Two electrons on a ring with a lattice of six wells

Two electrons (ħ = m = 1) move in the continuum on a ring of circumference 12, with −6 ≤ x ≤ 6, in the potential v(x) = −0.5 cos(πx). They have the softened Coulomb repulsion w(r) = 0.5/√(r² + 0.0625) along the chord r = (12/π)|sin(πΔx/12)|. E is the lowest singlet without flux. What does a flux Φ of half a quantum do?

Bounds, including those on w and one-electron levels, are rounded outwards (lower ones down, upper ones up). Gaps come from the printed numbers.

The lowest one-electron levels are:
Φ | orbital | free wavenumber | energy to first order in v | certified at least
0 | 1 | 0 | 0 + 0 | −0.026
0 | 2, 3 | ±(1/6)π | 0.137 + 0 ± 0 | 0.108, 0.108
0 | 4, 5 | ±(1/3)π | 0.548 + 0 ± 0 | 0.503, 0.503
½ | 1, 2 | ±(1/12)π | 0.034 + 0 ± 0 | 0.008, 0.008
Dropping w gives E ≥ −2 × 0.026 = −0.052, and w ≥ w(12/π) ≥ 0.130 raises that to 0.078.

A preliminary trial state gives E ≤ 0.17. Bazley's inequality w ≥ P[P(w + c)⁻¹P]⁻¹P − c holds for any projection P and shift c > 0. If P keeps the orbital products with energy under the cutoff 0.17 + c, all others stay at or above 0.17, and a finite matrix gives the bound. For the orbitals (1,1) alone, ⟨w⟩ ≈ 0.343 would become 1/4.390 − 0.02 ≈ 0.208 at c = 0.02. The cutoff 0.19 keeps (1,1), (1,2) and (1,3), where 1/(w + 0.02) ≈ [[4.390, 0, 0], [0, 3.048, 0], [0, 0, 3.048]]. From unrounded entries and orbital energies, H becomes [[0.157, 0, 0], [0, 0.392, 0], [0, 0, 0.392]], which gives 0.157.

Rayleigh–Ritz gives upper bounds, and gaps are relative to w's effect, 0.220.
c | cutoff | states | lower | upper | gap | time
0.02 | 0.19 | 3 | 0.15 | 0.30 | 68% | 30 ms
0.7 | 0.87 | 12 | 0.1668 | 0.1701 | 1.5% | 30 ms
3 | 3.17 | 38 | 0.16795 | 0.16838 | 0.20% | 30 ms
10 | 10.17 | 125 | 0.168149 | 0.168196 | 0.021% | 40 ms
30 | 30.17 | 351 | 0.1681696 | 0.1681744 | 0.0022% | 0.12 s
At the fixed cutoff 10.17, c = 0.5 gives 0.167862, c = 5 gives 0.168112, c = 10 gives 0.168149 and c = 11 gives only the omitted states' 10.17 − 11 = −0.83. Altogether 0.1681696 ≤ E ≤ 0.1681744.

The same method encloses the other states.
state | bound without w | main orbitals and weight | lower | upper | minus E
lowest triplet at Φ = 0 | 0.082 | degenerate | 0.2440583 | 0.2440660 | [0.0758839, 0.0758964]
lowest singlet at Φ = ½ | 0.016 | degenerate | 0.2350840 | 0.2350887 | [0.0669096, 0.0669191]
lowest triplet at Φ = ½ | 0.016 | degenerate | 0.1772108 | 0.1772185 | [0.0090364, 0.0090489]
The flux raises the ground state by between 0.0090364 and 0.0090489. The ground state is a singlet at Φ = 0 and a triplet at Φ = ½.

Other repulsions give:
w | ground state at Φ = 0 | at Φ = ½ | shift
0.05/√(r² + 0.0625) | singlet [−0.01865, −0.01864] | triplet [0.03315, 0.03317] | [0.05179, 0.05182]
0.125/√(r² + 0.0625) | singlet [0.02156, 0.02157] | triplet [0.05767, 0.05768] | [0.03610, 0.03612]
0.25/√(r² + 0.0625) | singlet [0.07673, 0.07674] | triplet [0.09802, 0.09803] | [0.02128, 0.02130]
0.75/√(r² + 0.0625) | singlet [0.25029, 0.25031] | triplet [0.25479, 0.25481] | [0.00448, 0.00452]